Sturmian bounds for H₈⁷⁺ as a piece of the face-centred cubic lattice

Nuclei 1–8, each of charge 1, are fixed at (0,0,1), (0,1,0), (0,1,2), (0,2,1), (1,0,0), (1,0,2), (2,0,1) and (2,1,2), in units of 1.2/√2. An electron in ℝ³, at distances r₁, …, r₈ from them, has H = −½Δ − 1/r₁ − … − 1/r₈ in atomic units. We enclose its ground energy E.

Bounds are rounded outwards (lower ones down, upper ones up), and the ratios Mv/v up for E's lower bound and down for its upper one. Gaps and percentages of −E come from the printed bounds.

The point group is C₁, and no two sites are equivalent. The table gives the distances Rᵢⱼ, the potential of the other charges Zⱼ, and ⟨H⟩ (rounded up) in each nucleus's own 1s orbital. Distances, overlaps and matrices are shown rounded, but used unrounded.
site | to 1 | to 2 | to 3 | to 4 | to 5 | to 6 | to 7 | to 8 | Σ Zⱼ/Rᵢⱼ | 1s energy
1 | 0 | 1.2 | 1.2 | 1.70 | 1.2 | 1.2 | 1.70 | 2.08 | 4.99 | −4.69
2 | 1.2 | 0 | 1.70 | 1.2 | 1.2 | 2.08 | 2.08 | 2.4 | 4.47 | −4.35
3 | 1.2 | 1.70 | 0 | 1.2 | 2.08 | 1.2 | 2.08 | 1.70 | 4.64 | −4.48
4 | 1.70 | 1.2 | 1.2 | 0 | 2.08 | 2.08 | 2.4 | 2.08 | 4.12 | −4.14
5 | 1.2 | 1.2 | 2.08 | 2.08 | 0 | 1.70 | 1.2 | 2.08 | 4.53 | −4.41
6 | 1.2 | 2.08 | 1.2 | 2.08 | 1.70 | 0 | 1.2 | 1.2 | 4.88 | −4.61
7 | 1.70 | 2.08 | 2.08 | 2.4 | 1.2 | 1.2 | 0 | 1.2 | 4.47 | −4.35
8 | 2.08 | 2.4 | 1.70 | 2.08 | 2.08 | 1.2 | 1.2 | 0 | 4.12 | −4.14
Site 1 gives E ≤ −4.69, and merging all 8 units of charge gives E ≥ −32.

In the inner product of −½Δ + k²/2, k/rᵢ = Σₙ Pᵢₙ/n, where Pᵢₙ projects on the n² Sturmians of shell n about site i (hydrogen orbitals, all with exponent k). So H ≥ −k²/2 exactly when K = Σ ZᵢPᵢₙ/n is at most k (Birman–Schwinger). Past shell N, replacing 1/n by 1/(N+1) raises K and gives a lower bound on E, while replacing it by 0 gives an upper bound. As Σₙ Pᵢₙ = 1, either leaves a finite matrix.

For N = 1, K ≤ 4 + ½Σ ZᵢPᵢ₁, and that sum's nonzero eigenvalues are those of Mᵢⱼ = S(Rᵢⱼ)Zⱼ, with the overlap S(R) = (1+kR)e^(−kR). For a positive v, the top one lies between the least and greatest (Mv)ᵢ/vᵢ (Collatz–Wielandt). At k = 4.6, S(1.2) = 0.026, S(1.70) = 0.0036, S(2.08) = 0.00074 and the rest are under 0.0005. Here are M and a v:
M | 1 | 2 | 3 | 4 | 5 | 6 | 7 | 8 | v | Mv/v
1 | 1 | 0.026 | 0.026 | 0.004 | 0.026 | 0.026 | 0.004 | 0.001 | 1 | 1.113
2 | 0.026 | 1 | 0.004 | 0.026 | 0.026 | 0.001 | 0.001 | <0.001 | 1 | 1.084
3 | 0.026 | 0.004 | 1 | 0.026 | 0.001 | 0.026 | 0.001 | 0.004 | 1 | 1.088
4 | 0.004 | 0.026 | 0.026 | 1 | 0.001 | 0.001 | <0.001 | 0.001 | 1 | 1.059
5 | 0.026 | 0.026 | 0.001 | 0.001 | 1 | 0.004 | 0.026 | 0.001 | 1 | 1.085
6 | 0.026 | 0.001 | 0.026 | 0.001 | 0.004 | 1 | 0.026 | 0.026 | 1 | 1.110
7 | 0.004 | 0.001 | 0.001 | <0.001 | 0.026 | 0.026 | 1 | 0.026 | 1 | 1.084
8 | 0.001 | <0.001 | 0.004 | 0.001 | 0.001 | 0.026 | 0.026 | 1 | 1 | 1.059
So K ≤ 4 + 1.113/2 ≤ 4.6, and E ≥ −10.58.
For the upper bound, K ≥ Σ ZᵢPᵢ₁. At k = 2.1, S(1.2) = 0.283, S(1.70) = 0.129, S(2.08) = 0.068 and S(2.4) = 0.039. Here are M and a v:
M | 1 | 2 | 3 | 4 | 5 | 6 | 7 | 8 | v | Mv/v
1 | 1 | 0.283 | 0.283 | 0.129 | 0.283 | 0.283 | 0.129 | 0.068 | 5 | 2.184
2 | 0.283 | 1 | 0.129 | 0.283 | 0.283 | 0.068 | 0.068 | 0.039 | 4 | 2.161
3 | 0.283 | 0.129 | 1 | 0.283 | 0.068 | 0.283 | 0.068 | 0.129 | 4 | 2.283
4 | 0.129 | 0.283 | 0.283 | 1 | 0.068 | 0.068 | 0.039 | 0.068 | 3 | 2.295
5 | 0.283 | 0.283 | 0.068 | 0.068 | 1 | 0.129 | 0.283 | 0.068 | 4 | 2.252
6 | 0.283 | 0.068 | 0.283 | 0.068 | 0.129 | 1 | 0.283 | 0.283 | 5 | 2.105
7 | 0.129 | 0.068 | 0.068 | 0.039 | 0.283 | 0.283 | 1 | 0.283 | 4 | 2.177
8 | 0.068 | 0.039 | 0.129 | 0.068 | 0.068 | 0.283 | 0.283 | 1 | 3 | 2.347
So K reaches 2.105 ≥ 2.1, and E ≤ −2.205.

More shells, with k tuned, give these bounds in interval arithmetic.
N | functions | tail 8/(N+1) | lower | upper | gap/(−E) | time
1 | 8 | 4 | −10.4 | −2.3 | 139% | 70 ms
2 | 40 | 8/3 | −6.60 | −3.85 | 47% | 50 ms
3 | 112 | 2 | −5.97 | −5.06 | 16% | 70 ms
4 | 240 | 8/5 | −5.87 | −5.64 | 4.0% | 0.1 s
6 | 728 | 8/7 | −5.841 | −5.810 | 0.53% | 0.9 s
8 | 1632 | 8/9 | −5.835 | −5.822 | 0.22% | 5.7 s
From N = 4 to 8 the gap falls like N^−4.1. The upper bound passes site 1's −4.69 by N = 3. An uncertified Ritz calculation in 380 Gaussians gives −5.830.

A cut only misprices the weight beyond it. Here, uncertified, are the N = 8 trial state's weights ⟨Pᵢₙ⟩ in percent, the Gaussians' ⟨1/rᵢ⟩ = −∂E/∂Zᵢ, and the same derivative of the N = 2 lower bound.
site | n=1 | 2 | 3 | 4 | 5 | n>5 | ⟨1/rᵢ⟩ | at N=2
1 | 23.3 | 40.5 | 28.2 | 6.3 | 0.9 | 0.8 | 1.12 | 1.47
2 | 8.7 | 24.7 | 35.0 | 22.6 | 6.4 | 2.6 | 0.819 | 1.19
3 | 12.9 | 31.3 | 35.5 | 16.1 | 2.7 | 1.5 | 0.924 | 1.26
4 | 4.5 | 16.7 | 33.0 | 30.7 | 11.7 | 3.4 | 0.701 | 1.06
5 | 10.6 | 28.1 | 36.1 | 19.7 | 3.9 | 1.6 | 0.872 | 1.23
6 | 18.4 | 36.0 | 31.4 | 11.3 | 1.8 | 1.1 | 1.03 | 1.40
7 | 8.6 | 24.4 | 34.9 | 23.3 | 6.6 | 2.2 | 0.816 | 1.19
8 | 4.6 | 17.3 | 33.1 | 29.7 | 11.6 | 3.7 | 0.706 | 1.07
So ⟨−½Δ⟩ ≈ −5.830 + 1.12 + 0.819 + 0.924 + 0.701 + 0.872 + 1.03 + 0.816 + 0.706 ≈ 1.2. Cutting only some sites from 6 shells to 2 drops the lower bound from −5.841 to −5.954 for {4} (1.9% of −E), −5.953 for {8} (1.9%), −5.920 for {2} (1.4%), −5.919 for {7} (1.3%), −5.901 for {5} (1.0%), −5.890 for {3} (0.84%), −5.876 for {6} (0.60%) and −5.862 for {1} (0.36%).

Taking one nucleus away, with the others fixed, releases its repulsion less the rise in E:
removed | N | new E | repulsion lost | net energy released
1 | 7 | [−4.871, −4.854] | [4.992, 4.993] | [4.011, 4.042]
2 | 7 | [−5.114, −5.097] | [4.468, 4.469] | [3.730, 3.761]
3 | 7 | [−5.027, −5.010] | [4.640, 4.641] | [3.815, 3.846]
4 | 9 | [−5.1905, −5.1824] | [4.115, 4.116] | [3.462, 3.485]
5 | 9 | [−5.0621, −5.0537] | [4.532, 4.533] | [3.750, 3.774]
6 | 7 | [−4.959, −4.941] | [4.884, 4.885] | [3.990, 4.022]
7 | 7 | [−5.114, −5.097] | [4.468, 4.469] | [3.730, 3.761]
8 | 11 | [−5.1876, −5.1828] | [4.115, 4.116] | [3.462, 3.482]
These bounds don't decide whether losing 1 or 6 releases most.